Bottom of the lowest band, from local energies, in a centred rectangular lattice with plane group c2mm

A particle in the infinite continuum has H = −∇² + V, where

V = 1.5 C₁ − 0.8 C₂
C₁ = cos x cos y
C₂ = cos 2x

The coordinates are the phases bᵢ·r of the conventional cell's reciprocal basis, so ∇² = ∂x² + 1.5∂y², with energies in units of ħ²b₁²/2m. Reciprocal vectors G = (h, j) have integer entries with h + j even, and |G|² = h² + 1.5j². Bound the least energy E₀, which is measured from V's mean.

Bounds are rounded outwards (lower ones down, upper ones up). Percentages come from the printed numbers.

Term by term, V ≥ v = −(1.5×1 + 0.8×1) = −2.3. To improve on E₀ ≥ −2.3, write H = (∇ + ∇S)†·(∇ + ∇S) + ε, with S real and periodic. Here ε = V + ∇²S − |∇S|² is the local energy of exp(−S). The first term is nonnegative and annihilates exp(−S), so min ε ≤ E₀ ≤ max ε (Barta).

Build S from C₁ and C₂. Each symmetrized wave C below has −∇²C = tC, so its coefficient in ∇Cᵢ·∇Cⱼ is that in CᵢCⱼ times (tᵢ + tⱼ − t)/2.

wave | t | size at most
C₁ | 2.5 | 1
C₂ | 4 | 1
C₃ = cos 2y | 6 | 1
C₄ = cos 2x cos 2y | 10 | 1
C₅ = cos 3x cos y | 10.5 | 1
C₆ = cos 4x | 16 | 1

C₁² = 1/4 + (1/4) C₂ + (1/4) C₃ + (1/4) C₄, so |∇C₁|² = 5/8 + (1/8) C₂ − (1/8) C₃ − (5/8) C₄
C₁C₂ = (1/2) C₁ + (1/2) C₅, so ∇C₁·∇C₂ = C₁ − C₅
C₂² = 1/2 + (1/2) C₆, so |∇C₂|² = 2 − 2 C₆

For S = s₁C₁ + s₂C₂, ε has mean −0.625 s₁² − 2 s₂², and its terms include C₁ times 1.5 − 2.5 s₁ − 2 s₁s₂ and C₂ times −0.8 − 4 s₂ − 0.125 s₁².

The coefficients 0.6 and −0.2 would make ∇²S cancel V. Tuned for a term-by-term estimate, S = 0.56 C₁ − 0.2 C₂ gives
ε = −0.276 + 0.324 C₁ − 0.0392 C₂ + 0.0392 C₃ + 0.196 C₄ − 0.224 C₅ + 0.08 C₆.
The waves add up to at most 0.9024 in size, so E₀ ≥ −1.179.

Tuned for the true minimum, S = 0.53 C₁ − 0.16 C₂ gives
ε = −0.2267625 + 0.3446 C₁ − 0.1951125 C₂ + 0.0351125 C₃ + 0.1755625 C₄ − 0.1696 C₅ + 0.0512 C₆.
At (0, π/2), ε ≈ −0.581, and subdivision proves −0.608 ≤ ε ≤ 0.17 everywhere.

Since min ε is concave in S, it can be maximized numerically, and then proved by subdivision. The listed waves join S in order of their terms' sizes in the last ε above. The shortfall is measured from the upper end of −0.36550291 ≤ E₀ ≤ −0.36550290, which Ritz's method and a Schur complement give in 508 fully symmetric functions (the ground state is positive, so it has that symmetry).

waves in S | rounded coefficients of C₁, C₂ | E₀ ≥ | relative shortfall | time
C₁ and C₂ | 0.53, −0.16 | −0.605 | 66% | 22 ms
+ C₄, C₅ | 0.54, −0.22 | −0.482 | 32% | 58 ms
+ C₃, C₆ | 0.63, −0.19 | −0.426 | 17% | 49 ms
+ 6 more from the previous row's ε | 0.66, −0.20 | −0.3743 | 2.4% | 0.1 s
+ 12 more from the previous row's ε | 0.67, −0.20 | −0.36611 | 0.17% | 0.2 s
+ 24 more from the previous row's ε | 0.67, −0.20 | −0.3655106 | 0.0021% | 1.5 s

Second-order perturbation theory gives −1.5²×(1/4)/2.5 − 0.8²×(1/2)/4 ≈ −0.3050, which is provably too high, by about 17% of |E₀|.

Scale V by λ, and compare the first row's bound and relative shortfall with those of the Schur complement on the 3 functions of least t, which lowers λV among the rest to a floor proved afresh for each λ. Barta's bounds use the unrounded coefficients.

λ | E₀ at most | floor of λV | rounded coefficients in S | Barta | Schur
0.25 | −0.0203011 | −0.575 | 0.16, −0.050 | −0.0402 (98%) | −0.0203038 (0.013%)
1 | −0.36550290 | −2.3 | 0.53, −0.16 | −0.605 (66%) | −0.3692 (1.0%)
4 | −4.42 | −9.2 | 1.3, −0.37 | −4.96 (12%) | −5.46 (24%)
16 | −26.80 | −36.8 | 2.7, −0.79 | −27.38 (2.2%) | −36.8 (37%)

Barta's bound is the higher only at λ = 4 and 16.